Relaxation rate of a kinetically constrained three-state chain

In equilibrium the sites of an infinite chain independently hold 0, 1 or 2, with probabilities 1/2, 1/4 and 1/4. Site i is redrawn at rate 1 in the surroundings 0·0, 0·1, 0·2, 1·1, 2·1, 2·2 (the dot is site i), and is frozen otherwise. Bound the generator's gap Δ.

All bounds are rounded outwards (lower ones down, upper ones up). The percentage width comes from the printed bounds, as does the percentage after “at least”, which is rounded down.

Minus the generator is H = Σhᵢ, where hᵢ = g(1 − average over site i), and the rate g depends on the context, which is written with a dot for that site. A site with 1 on its right is always mobile, so that string can spread to free any site, and only constants are invariant.

On 2 free sites (in parentheses) between fixed ones, the slowest blocks of H are
1(00,01,02,10,11,12,20,21,22)1: [[2,−1,−1,0,0,0,0,0,0], [−2,5,−1,0,−1,0,0,−1,0], [−2,−1,3,0,0,0,0,0,0], [0,0,0,2,−1,−1,0,0,0], [0,−2,0,−2,6,−1,0,−1,0], [0,0,0,−2,−1,3,0,0,0], [0,0,0,0,0,0,2,−1,−1], [0,−2,0,0,−1,0,−2,6,−1], [0,0,0,0,0,0,−2,−1,3]]/4, characteristic polynomial x(x − 1)⁴(4x² − 8x + 1)², eigenvalues 0, (2 − √3)/2 (×2), 1 (×4), (2 + √3)/2 (×2)
1(00,01,02,11,20,21,22)2: [[2,−1,−1,0,0,0,0], [−2,5,−1,−1,0,−1,0], [−2,−1,3,0,0,0,0], [0,−2,0,3,0,−1,0], [0,0,0,0,2,−1,−1], [0,−2,0,−1,−2,6,−1], [0,0,0,0,−2,−1,3]]/4, characteristic polynomial x(x − 1)²(16x² − 32x + 13)(4x² − 8x + 1), eigenvalues 0, (2 − √3)/2, (4 − √3)/4, 1 (×2), (4 + √3)/4, …

Upper bounds. A test function Σₓe^(ikx)uₓ gives Δ ≤ f/S, its Dirichlet form over its variance, per site. Below, [w] is 1 where the string w occurs and 0 elsewhere. For u = [10] at k = π, f sums probability × rate × |change|² over one direction of each move that contributes: 0(1→0)0 1/16 × 1/2 × 1; 0(2→1)0 1/16 × 1/4 × 1; 1(1→0)1 1/64 × 1/2 × 1; 1(2→0)1 1/64 × 1/2 × 1. S is the Fourier sum of the covariances at all distances. The best few distinct bounds from each length of string, with k the best multiple of π/2 or π/3 for each u:
u | mean | covariance at distance 0, 1, … | k | S | f | Δ ≤
[0] | 1/2 | 1/4 | 0 | 1/4 | 11/64 | 11/16
[10] | 1/8 | 7/64, −1/64 | π | 9/64 | 1/16 | 4/9
[20] | 1/8 | 7/64, −1/64 | π | 9/64 | 5/64 | 5/9
[100] | 1/16 | 15/256, −1/256, −1/256 | π | 15/256 | 3/64 | 4/5
[120] | 1/32 | 31/1024, −1/1024, −1/1024 | π | 31/1024 | 3/128 | 24/31
Optimizing u on 1, 2, 3, 4, 5 sites (2, 6, 18, 54, 162 parameters, 0.1 s) gives Δ ≤ 11/16, 0.291, 0.185, 0.1766, 0.1760 at k = 0, π, π, π, π.

Lower bounds. Let εₘ be the least nonzero level of m consecutive terms with the worst fixed boundary. Terms more than 1 apart commute, so their products are ≥ 0, and ‖h‖ ≤ 1. Squaring the block and adding its translates, as Knabe did, then gives Δ ≥ (mεₘ − 1)/(m − 1), which no length below makes positive. More flexibly, a semidefinite program makes Σᵢⱼhᵢhⱼ/(m − |i − j|) − γΣhᵢ/m + Y⊗1 − 1⊗Y ≥ 0 on the block, where Y acts on the excited states of m − 1 terms, within each class of strings that they connect. Over all translates Y cancels and only distant products are missing, so H² ≥ γH and Δ ≥ γ.
m | largest matrix | εₘ ≥ | that boundary | unknowns in Y | γ | seconds
2 | 9 | 0.1339 | 1…1 | 18 | fails (≈ −0.63) | 0.03
3 | 27 | 0.0293 | 1…2 | 260 | fails (≈ −0.017) | 0.1
4 | 81 | 0.0301 | 1…2 | 3084 | 0.1714 | 7
5 | 243 | 0.0302 | 1…0 | – | not run | 0.2

What mattered at m = 4. Each version of that inequality is limited by a worst block state (uncertified), whose products at distance 0, 1, … add up to about the best γ, in units of its energy. With Y = 0 it has 28, 51, 19, 2% of its energy on successive terms, whereas Y forces equal shares.
version | % of its energy in the leading contexts | products by distance | γ
Y = 0 | 1·1: 74, 2·1: 8, 0·1: 7, 0·0: 7, the rest: 4 | 1.000, −1.331, 0.068, 0.003 | none
no products beyond distance 1 | 0·0: 48, 0·1: 12, 1·1: 11, 0·2: 10, the rest: 19 | 1.000, −1.018 | none
full | 0·0: 47, 0·1: 19, 1·1: 12, 2·2: 8, the rest: 14 | 1.000, −0.952, 0.103, 0.020 | 0.1714

So 0.1714 ≤ Δ ≤ 0.1760, a width of 2.6% of the upper bound. The level ε₅ ≤ 0.0303, with 27, 48, 21, 4, <1% of its energy on successive terms, lies at least 82% below Δ: the ends put it inside the bulk gap.